The monomer–dimer gas on a two-dimensional net with coordination 4 and 6

The infinite net has sites A, B, C and D in each cell (r₁,r₂). The bonds are A–A(0,1), A–C, A–C(0,−1), A–D, A–D(0,−1), B–B(0,1), B–C(1,0), B–C(1,−1), B–D, B–D(0,−1), D–D(0,1) and their translates, where a bare letter means cell 0. Dimers cover bonds, no two sharing a site, with activity z = 1. Bound the pressure p = lim (ln Z)/N per site.

Bounds are rounded outwards (lower ones down, upper ones up). Gaps and percentages come from the printed numbers.

By Heilmann–Lieb the matching polynomial's roots are real, with squares x ≤ 4(6 − 1) = 20. So p is the mean of g(x) = ½ ln(1 + x), whose derivatives alternate in sign. By Godsil, ⟨xᵏ⟩ counts closed walks of length 2k on the tree of self-avoiding paths.

From A or B, the paths of 1, 2, … steps number 6, 26, 112, 468, 1894, and the closed walks of 2, 4, … steps 6, 6² + 4×5 + 2×3 = 62, 6³ + 2×6×26 + 4×5² + 2×3² + 112 = 758, then 10074 and 140676.
From C, the paths of 1, 2, … steps number 4, 20, 88, 376, 1552, and the closed walks of 2, 4, … steps 4, 4² + 4×5 = 36, 4³ + 2×4×20 + 4×5² + 88 = 412, then 5276 and 72036.
From D, the paths of 1, 2, … steps number 6, 30, 122, 482, 1946, and the closed walks of 2, 4, … steps 6, 6² + 6×5 = 66, 6³ + 2×6×30 + 6×5² + 122 = 848, then 11666 and 166764.
With six rings of 3 bonds per cell, the mean first departs from that on the tree of all non-reversing paths at k = 3: 703 − 6×6/4 = 694.

For k = 0, 1, …, the moments mₖ = ⟨xᵏ⟩ begin 1, 11/2, 113/2, 694, 18545/2, 130038, 1881547, 27822020. The means of (20 − x)xᵏ begin 29/2, 107/2, 436, 9215/2, 55412, 719213.

A Gauss, Radau or Lobatto rule replaces the spectrum by a few weighted nodes with the same moments up to order K, fixing none, one or both ends of x's range as nodes. The others are the roots of a polynomial that is orthogonal under the weight which vanishes at those ends. The rule integrates a Hermite interpolant of g, whose remainder has one sign, so rules with a node at 0 give lower bounds and the others upper bounds.
K = 1: Lobatto gives (29/40) g(0) + (11/40) g(20), so p ≥ 0.418.
   Gauss gives g(11/2), so p ≤ 0.936.
K = 2: Radau gives (105/226) g(0) + (121/226) g(113/11), so p ≥ 0.648.
   Radau gives (841/946) g(107/29) + (105/946) g(20) ≈ 0.687 + 0.169, so p ≤ 0.856.
K = 3: Lobatto gives 0.39676 g(0) + 0.55397 g(872/107) + 0.049271 g(20) ≈ 0 + 0.613 + 0.075, so p ≥ 0.688.
   Gauss, from the roots of 5x² − 73x + 119, gives 0.6657 g((73 − √2949)/10) + 0.3343 g((73 + √2949)/10) ≈ 0.351 + 0.438, so p ≤ 0.789.
K = 4: Radau, from the roots of 833x² − 15717x + 56347, gives 0.3011 g(0) + 0.4677 g(4.813) + 0.23117 g(14.055) ≈ 0 + 0.412 + 0.313, so p ≥ 0.725.
   Radau, from the roots of 4613x² − 57977x + 75207, gives 0.6020 g(1.469) + 0.3757 g(11.10) + 0.02230 g(20) ≈ 0.2720 + 0.4683 + 0.0339, so p ≤ 0.775.
K = 5: Lobatto, from the roots of 225621x² − 3822688x + 11722303, gives 0.2723 g(0) + 0.4465 g(4.021) + 0.2713 g(12.92) + 0.009938 g(20) ≈ 0 + 0.360 + 0.357 + 0.015, so p ≥ 0.732.
   Gauss, from the roots of 33936x³ − 782369x² + 4369717x − 3381179, gives 0.4856 g(0.9189) + 0.3425 g(7.317) + 0.17193 g(14.819) ≈ 0.1582 + 0.3628 + 0.2374, so p ≤ 0.759.

Gaps are relative to the last row's midpoint, p ≈ 0.747, and K = 9 is skipped.
K | p ≥ | p ≤ | gap/p
6 | 0.741 | 0.755 | 1.9%
7 | 0.7432 | 0.7506 | 0.99%
8 | 0.7455 | 0.7497 | 0.56%
10 | 0.7468 | 0.7481 | 0.17%
11 | 0.74696 | 0.74768 | 0.096%
These rules and 11 exact moments took 1 s. The Mayer series begins 11/4 − 113/8 + 347/3 − 18545/16 ≈ −1055, with growing terms. At K = 8, knowing only x ≤ 40 gives p ≤ 0.7502, and having no ceiling p ≤ 0.7506, which multiply the gap by 1.1 and 1.2.

The covered share of the sites is ρ = ⟨zx/(1 + zx)⟩. Its derivatives in x alternate too, and the rules without the top node are Padé approximants. These are the first few.
ρ ≤ 11z/(2 + 11z) ≤ 0.8462
ρ ≥ 121z/(22 + 226z) ≥ 0.4879
ρ ≤ (55z + 238z²)/(10 + 146z + 238z²) ≤ 0.7437
ρ ≥ (9163z + 78758z²)/(1666 + 31434z + 112694z²) ≥ 0.6030
ρ ≤ (373296z + 4771291z² + 6762358z³)/(67872 + 1564738z + 8739434z² + 6762358z³) ≤ 0.6950
K = 11 gives 0.6598 ≤ ρ ≤ 0.6641. The Bethe approximation, which ignores rings, gives p ≈ 0.7502, and that lies 0.34% of p above the upper bound.